Ground-state bootstrap of a loop of three Josephson junctions

Superconducting islands 1 and 2 and the ground, 0, are joined by the junctions 1–0, 1–2 (flux phase π) and 2–0. A junction of the default area, 1, has capacitance C and Josephson energy 2, in units of e²/2C. A further capacitance 0.5C joins each of 1–0 and 2–0. H = 4nᵀc⁻¹n + V, where c is the capacitance matrix in units of C, nⱼ = −i ∂/∂φⱼ counts Cooper pairs, with no cut-off, and
  V = −2 cos φ₁ − 2 cos φ₂ + 2 cos(φ₁ − φ₂).
Bound the ground energy E₀ on both sides.

Bounds, including derived ones, are rounded outwards (lower ones down, upper ones up). Gaps and growth factors come from the printed numbers.

Here c = [2.5, −1; −1, 2.5], so the charging energy is (40n₁² + 32n₁n₂ + 40n₂²)/21. The ground state is invariant under (φ₁, φ₂) → (−φ₁, −φ₂) and (φ₁, φ₂) → (φ₂, φ₁). For an angle θ, write i[H, θ] = 2κm with [θ, m] = i, and V′ = i[m, V]. The stationarity of m sin tθ is the recursion 2κt⟨m cos tθ m⟩ = ⟨V′ sin tθ⟩ − ½κt³⟨cos tθ⟩. For instance, at t = 1:
  θ = φ₁: κ = 40/21, m = n₁ + 0.4n₂, V′ = 2 sin φ₁ + 0.8 sin φ₂ − 1.2 sin(φ₁ − φ₂)
    ⟨m cos θ m⟩ = (105 − 100⟨cos φ₁⟩ − 63⟨cos φ₂⟩ − 105⟨cos 2φ₁⟩ − 42⟨cos(φ₁ + φ₂)⟩ + 42⟨cos(φ₁ − φ₂)⟩ + 63⟨cos(2φ₁ − φ₂)⟩)/400
  θ = φ₁ − φ₂: κ = 16/7, m = 0.5n₁ − 0.5n₂, V′ = sin φ₁ − sin φ₂ − 2 sin(φ₁ − φ₂)
    ⟨m cos θ m⟩ = (−14 + 7⟨cos φ₁⟩ + 7⟨cos φ₂⟩ − 16⟨cos(φ₁ − φ₂)⟩ − 7⟨cos(2φ₁ − φ₂)⟩ − 7⟨cos(φ₁ − 2φ₂)⟩ + 14⟨cos(2φ₁ − 2φ₂)⟩)/64

For a real periodic F, H is the local energy ε = (H exp F)/exp F plus a positive form in the operators ∂ⱼ − ∂ⱼF. Take
  F = 0.5 cos φ₁ + 0.5 cos φ₂ − 0.5 cos(φ₁ − φ₂)
  ∂₁F = −0.5 sin φ₁ + 0.5 sin(φ₁ − φ₂)
  ∂₂F = −0.5 sin φ₂ − 0.5 sin(φ₁ − φ₂)
  ε = (−16 − 16 cos φ₁ − 16 cos φ₂ + 5 cos 2φ₁ + 4 cos(φ₁ + φ₂) + 14 cos(φ₁ − φ₂) + 5 cos 2φ₂ − 6 cos(2φ₁ − φ₂) − 6 cos(φ₁ − 2φ₂) + 6 cos(2φ₁ − 2φ₂))/21
A sum of squares proves ε ≥ −1.55, so E₀ ≥ −1.55.

At level L, an operator O combines products of up to L of V's exponentials, and of up to L − 1 with one nⱼ. Every state has ⟨O†O⟩ ≥ 0, and the ground state is stationary and has ⟨O†[H, O]⟩ ≥ 0 too. The least and greatest ⟨H⟩ that they allow bound E₀, by exactly checked semidefinite duals. The gap is from the lower bound to the best trial energy, relative to the energy gained from V, −E₀ ≈ 1.27.

L | operators | lower, from ⟨O†O⟩ alone | lower | upper | gap | seconds
1 | 9 | −1.65 | −1.42 | none | 0.11 | 0.1
2 | 33 | −1.288 | −1.2762 | −0.48 | 0.0011 | 0.2
3 | 75 | −1.27545 | −1.2748288 | −0.66 | 2.8×10⁻⁶ | 1

Trial states give E₀ ≤ −0.96 (a product state) and E₀ ≤ −1.2748252 (all |nⱼ| ≤ 15). The bootstrap's upper bound can't pass about −0.94, the ground energy with n shifted by (1/3, 1/3), whose commutators are the same. With constraints left out at level 2:

restriction | lower | distance from the best trial energy grows by
only multiples of one term's angle | −1.2779 | ×2.2
⟨O†[H, O]⟩ ≥ 0 only at level 1, stationarity kept | −1.288 | ×9.6
no product of two exponentials | −1.297 | ×16
no new operator uses φ₁ or φ₂ | −1.357 | ×60
no new operator uses φ₁ − φ₂ | −1.294 | ×14

The constraints bound other means too. The last two columns are uncertified.

mean of | certified at level 2, with ⟨H⟩ ≤ the trial energy | an optimum of ⟨O†O⟩ ≥ 0 at level 1 | product state
cos φ₁ | [0.319, 0.338] | 0.38 | 0.46
cos(φ₁ − φ₂) | [−0.258, −0.225] | −0.32 | 0.21
n₁² | [0.1584, 0.1665] | 0.16 | 0.12
n₁n₂ | [−0.070, −0.056] | −0.070 | 0 within 10⁻⁴

O = −sin φ₁ + sin φ₂ − 0.7 sin(φ₁ − φ₂) has zero mean, ⟨O[H, O]⟩ ≤ 2.896 and ⟨O²⟩ ≥ 2.267, so E₁ − E₀ ≤ 1.278 (diagonalization gives 1.169). With a flux phase of 0 on junction 1–2 instead, level 2 and a trial state put E₀ in [−2.8058, −2.7975], lower by at least 1.52. With a flux phase of π/2 on junction 1–2 instead, level 2 and a trial state put E₀ in [−2.2642, −2.2588], lower by at least 0.983. The harmonic approximation min V + ½Σω, with min V ≈ −3 and ω ≈ 2.31, 2.62, gives −0.535, which is provably too high.